Ground-state positivity for a compass model in a field on an open chain of six sites

Each site has a spin ½ with Pauli matrices X, Y, Z, and a string is a product of these. Without a trial state, bound ⟨O⟩ from below in every ground state, for
  (a) H = −Z₁Z₂ − X₂X₃ − Z₃Z₄ − Y₄Y₅ − X₅X₆ − X₁ − X₂ − X₃ − X₄ − X₅ − X₆
    O = X₁
  (b) H = −2Z₁Z₂ − 2X₂X₃ − 2Z₃Z₄ − 2X₄X₅ − 2Z₅Z₆ − Z₁ − Z₂ − Z₃ − Z₄ − Z₅ − Z₆
    O = Z₅Z₆

Lower bounds are rounded down. Percentages come from the rounded numbers as printed.

(a) No operator A can lower a ground state's energy E₀, so ⟨A†[H, A]⟩ = ⟨A†(H − E₀)A⟩ ≥ 0. Write Re for the Hermitian part. Squares have nonnegative means in any state. Take
  A₁ = 4Z₁ − 3iY₁
    [H, A₁] = 6X₁Z₂ + 8iY₁ − 6Z₁
    Re(A₁†[H, A₁]) = −48 + 18Z₁Z₂ + 50X₁
  A₂ = 3Z₁ − 2iY₁ − 2Z₂
    A₂†A₂ = 17 − 12X₁ − 12Z₁Z₂
Let W = 2Re(A₁†[H, A₁]) + 3A₂†A₂, and compare it with O term by term:
operator | coefficient in W | in 64·O
X₁ | 2·50 + 3·(−12) = 64 | 64
Z₁Z₂ | 2·18 + 3·(−12) = 0 | 0
1 | 2·(−48) + 3·17 = −45 | 0
So 64·O = W + 45. As ⟨W⟩ ≥ 0, ⟨O⟩ ≥ 45/64 ≥ 0.7031.

Numerically (uncertified) the mean is 0.946, of which the bound proves 74%.

(b) Take
  A₁ = 3Y₅ − 5iX₅Z₆ − 3iX₅ + 3Y₅Z₆
    [H, A₁] = −12iX₄Z₅ − 12iX₄Z₅Z₆ + 18iX₅Z₆ − 26Y₅ − 22Y₅Z₆ + 18iX₅
    Re(A₁†[H, A₁]) = −288 + 72X₄X₅ + 72X₄X₅Z₆ + 304Z₅Z₆ − 288Z₆ + 296Z₅
  A₂ = 4X₆ + 3iZ₅Y₆ + 3Z₅X₆ + 4iY₆
    [H, A₂] = −12X₄Y₅Y₆ + 12iX₄Y₅X₆ − 22iZ₅Y₆ − 20X₆ − 20iY₆ − 22Z₅X₆
    Re(A₂†[H, A₂]) = −292 + 72X₄X₅ − 72X₄X₅Z₆ + 296Z₅Z₆ + 292Z₆ − 296Z₅
  A₃ = 3Z₅Z₆ − 5X₄X₅ − 6iX₄Y₅Z₆
    A₃†A₃ = 70 − 36X₄X₅ − 60Z₅Z₆
Let W = Re(A₁†[H, A₁]) + Re(A₂†[H, A₂]) + 4A₃†A₃:
operator | in W | in 360·O
Z₅Z₆ | 304 + 296 + 4·(−60) = 360 | 360
X₄X₅ | 72 + 72 + 4·(−36) = 0 | 0
X₄X₅Z₆ | 72 − 72 = 0 | 0
Z₆ | −288 + 292 = 4 | 0
Z₅ | 296 − 296 = 0 | 0
1 | −288 − 292 + 4·70 = −300 | 0
So 360·O = W + 300 − 4Z₆. As ⟨W⟩ ≥ 0 and no string's mean exceeds 1 in size, ⟨O⟩ ≥ (300 − 4)/360 = 37/45 ≥ 0.8222.

Numerically the mean is 0.946, of which the bound proves 87%.